Ground-state phase diagram of the hard-core lattice gas on the ruby lattice

The infinite ruby lattice has sites (−1,−1), (2,−1), (1,1), (3,1), (−1,2), (1,3), repeated with periods (5,0) and (0,5), with metric R² = x² + xy + y². Each site has an occupation n = 0 or 1, and H = Σ V nᵢnⱼ − Σ μ nᵢ, counting each pair once, with couplings labelled by symmetry class. No two particles may form a pair of class 1, 2, 3 or 4.

class | R² | example | pairs per site
1 | 3 | (2,−1) to (1,1) | 1
2 | 4 | (1,1) to (3,1) | 1
3 | 7 | (4,−1) to (1,1) | 1
4 | 9 | (−2,1) to (1,1) | 1
5 | 12 | (−1,−1) to (1,1) | 1/2
6 | 13 | (1,1) to (4,2) | 2
7 | 19 | (1,−2) to (3,1) | 2

Bound the ground-state energy per site, E₀, for all real V₅, V₆, V₇ and μ.

With spatial averages θ = ⟨n⟩ and P = ⟨nᵢnⱼ⟩, the energy per site is E = −μθ + (1/2)V₅P₅ + 2V₆P₆ + 2V₇P₇. An inequality that holds in every state of a small cluster can be averaged over all the cluster's symmetry images. That makes it a linear constraint on these moments in any configuration, periodic or not. Below, a, b, c, … are the values on a cluster's sites, in order, and brackets give the classes of their pairs.

On the triangle a (1,1), b (4,2), c (2,4) [bc excluded; ab, ac in class 6], the integer N = b+c−a has ⟨N⟩ = θ and ⟨N²⟩ = 3θ − 4P₆, so N(N−1) ≥ 0 gives L₁ = θ − 2P₆ ≥ 0.
On the triangle a (2,−1), b (1,1), c (4,2) [ab excluded; bc in 6; ac in 7], (a+b−c)(a+b−c−1) ≥ 0 gives L₂ = θ − P₆ − P₇ ≥ 0.
On (2,−1), (−2,1), (1,3) [ab in 5; ac in 6; bc in 7], (b+c−a)(b+c−a−1) ≥ 0 gives L₃ = θ − P₅ − P₆ + P₇ ≥ 0.
On the sites of L₃, (a−b+c)(a−b+c−1) ≥ 0 gives L₄ = θ − P₅ + P₆ − P₇ ≥ 0.
On the regular hexagon a (1,−2), b (−1,−1), c (2,−1), d (−2,1), e (1,1), f (−1,2) [ab, ac, ad, ae, bc, bd, bf, ce, cf, de, df, ef excluded; af, be, cd in 5], N = a+b+c+d+e+f has ⟨N⟩ = 6θ and ⟨N²⟩ = 6θ + 6P₅, so (N−1)(N−2) ≥ 0 gives L₅ = 1 − 6θ + 3P₅ ≥ 0.
On a (2,−1), b (4,−1), c (1,1), d (3,1), e (−1,2), f (1,3) [ab, ac, ad, ae, bc, bd, cd, ce, cf, df, ef excluded; af, bf, de in 6; be in 7], N = a+b+c+d+e+f has ⟨N⟩ = 6θ and ⟨N²⟩ = 6θ + 6P₆ + 2P₇, so (N−1)(N−2) ≥ 0 gives L₆ = 1 − 6θ + 3P₆ + P₇ ≥ 0.
On a (1,−2), b (−1,−1), c (2,−1), d (4,−1), e (−2,1), f (3,1), g (−1,2), k (1,3), l (−1,4), add these lines, whose means follow the arrows:
  3(d + f + k + l) → 12θ
  3(ag + ce) → 6P₅
  −3(ad + ck + el + fg) − 4(dk + fl) → −20P₆
  −3(af + cl + dg + ek) → −12P₇
  ak + ef − (bd + bl) → 0, in a further class 8, with R² = 25
  al + de − (bf + bk) → 0, in a further class 10, with R² = 28
Over 44 allowed states the least sum is 0, so L₇ = 6θ + 3P₅ − 10P₆ − 6P₇ ≥ 0.
On a (1,−2), b (2,−1), c (4,−1), d (−2,1), e (1,1), f (3,1), g (−1,2), k (−4,3), l (1,3), m (−3,4), o (−1,4), add:
  −(a + e + g + l + m + o) → −6θ
  ag − bd → 0, in class 5
  bl + cl + do + em + ko + lm → 6P₆
  al − df → 0, in class 8
  am + ao − (bk + cd) → 0, in class 10
Over 70 allowed states the least sum is −1, so L₈ = 1 − 6θ + 6P₆ ≥ 0.

These, with the obvious P₅ ≥ 0, P₆ ≥ 0 and P₇ ≥ 0, enclose a polytope with 10 vertices. As E is linear, its least value at a vertex bounds E₀ from below.

vertex | k with Lₖ = 0 | θ | P₅ | P₆ | P₇ | E
I | 5, 6, 8 | 1/6 | 0 | 0 | 0 | −μ/6
II | 1, 2, 3, 4, 7 | 0 | 0 | 0 | 0 | 0
III | 3, 4, 6, 8 | 1/6 | 1/6 | 0 | 0 | (V₅ − 2μ)/12
IV | 1, 5 | 1/6 | 0 | 1/12 | 0 | (V₆ − μ)/6
V | 1, 3, 5, 6 | 2/9 | 1/9 | 1/9 | 0 | (V₅ + 4V₆ − 4μ)/18
VI | 2, 4, 5, 6, 8 | 2/9 | 1/9 | 1/18 | 1/6 | (V₅ + 2V₆ + 6V₇ − 4μ)/18
VII | 2, 4, 5, 7, 8 | 1/6 | 0 | 0 | 1/6 | (2V₇ − μ)/6
VIII | 1, 2, 3, 4, 6 | 1/4 | 1/4 | 1/8 | 1/8 | (V₅ + 2V₆ + 2V₇ − 2μ)/8
IX | 1, 2, 5, 6, 7 | 1/4 | 1/6 | 1/8 | 1/8 | (V₅ + 3V₆ + 3V₇ − 3μ)/12
X | 1, 5, 7 | 1/6 | 0 | 1/12 | 1/36 | (3V₆ + V₇ − 3μ)/18

Periodic structures realize these:
I: particles only where x + y ≡ 3 mod 5 (6-site cell).
II: the empty lattice.
III: particles only where y ≡ 2, 8 mod 10 (12-site cell).
IV: particles only at (3,1), (−1,4), with periods (5,0), (−5,10) (12-site cell).
V: particles only at (3,−4), (−1,−1), (1,3), (−1,7), with periods (5,0), (−5,15) (18-site cell).
VI: particles only at (4,−3), (−1,−1), (1,1), (−3,4), with periods (5,5), (−5,10) (18-site cell).
VII: particles only at (2,−1), (4,2), (−1,4), with periods (5,5), (−5,10) (18-site cell).
VIII: particles only at (4,−3), (−1,−1), (1,1), (6,3), (2,4), (−2,6), with periods (10,0), (0,10) (24-site cell).
IX: particles only at (−1,−1), (4,−1), (8,1), (−6,2), (1,3), (−3,4), with periods (5,5), (10,−10) (24-site cell).
X: particles only at (4,−8), (−1,−1), (4,−1), (8,1), (1,3), (−3,4), with periods (5,5), (15,−15) (36-site cell).

As all 10 are realized, the bound is always exact. A realized vertex is a ground state wherever no adjacent vertex (in brackets) is lower, for example:
VIII: 2μ ≥ V₅ + 2V₆ + 2V₇ (II), 2μ ≥ V₅ + 6V₆ + 6V₇ (III), 2μ ≥ 5V₅ + 2V₆ + 18V₇ (V), 6V₇ + 2μ ≥ 5V₅ + 10V₆ (VI), V₅ ≤ 0 (IX).
IX: 3μ ≥ V₅ + 3V₆ + 3V₇ (II), μ ≥ V₅ + V₆ + 9V₇ (V), 3V₇ + μ ≥ V₅ + 5V₆ (VI), V₇ + μ ≥ V₅ + 3V₆ (VII), V₅ ≥ 0 (VIII), 3μ ≥ 3V₅ + 3V₆ + 7V₇ (X).
X: 3μ ≥ 3V₆ + V₇ (II), V₇ ≤ 0 (IV), 5V₇ ≥ 3V₆ (VII), 3V₅ + 3V₆ + 7V₇ ≥ 3μ (IX).

The last table starts from the box in which each moment has its own range, and admits the Lₖ by cluster size. It counts the region's vertices and those that a structure realizes. The searches whose results were kept took 0.09 s, with candidate clusters and inequalities already listed.

inequalities | vertices | realized | relative volume
none | 16 | 1 | 11000
up to 3 sites | 8 | 1 | 743
up to 6 sites | 11 | 9 | 1.08
up to 9 sites | 11 | 10 | 1.02
up to 11 sites | 10 | 10 | 1.00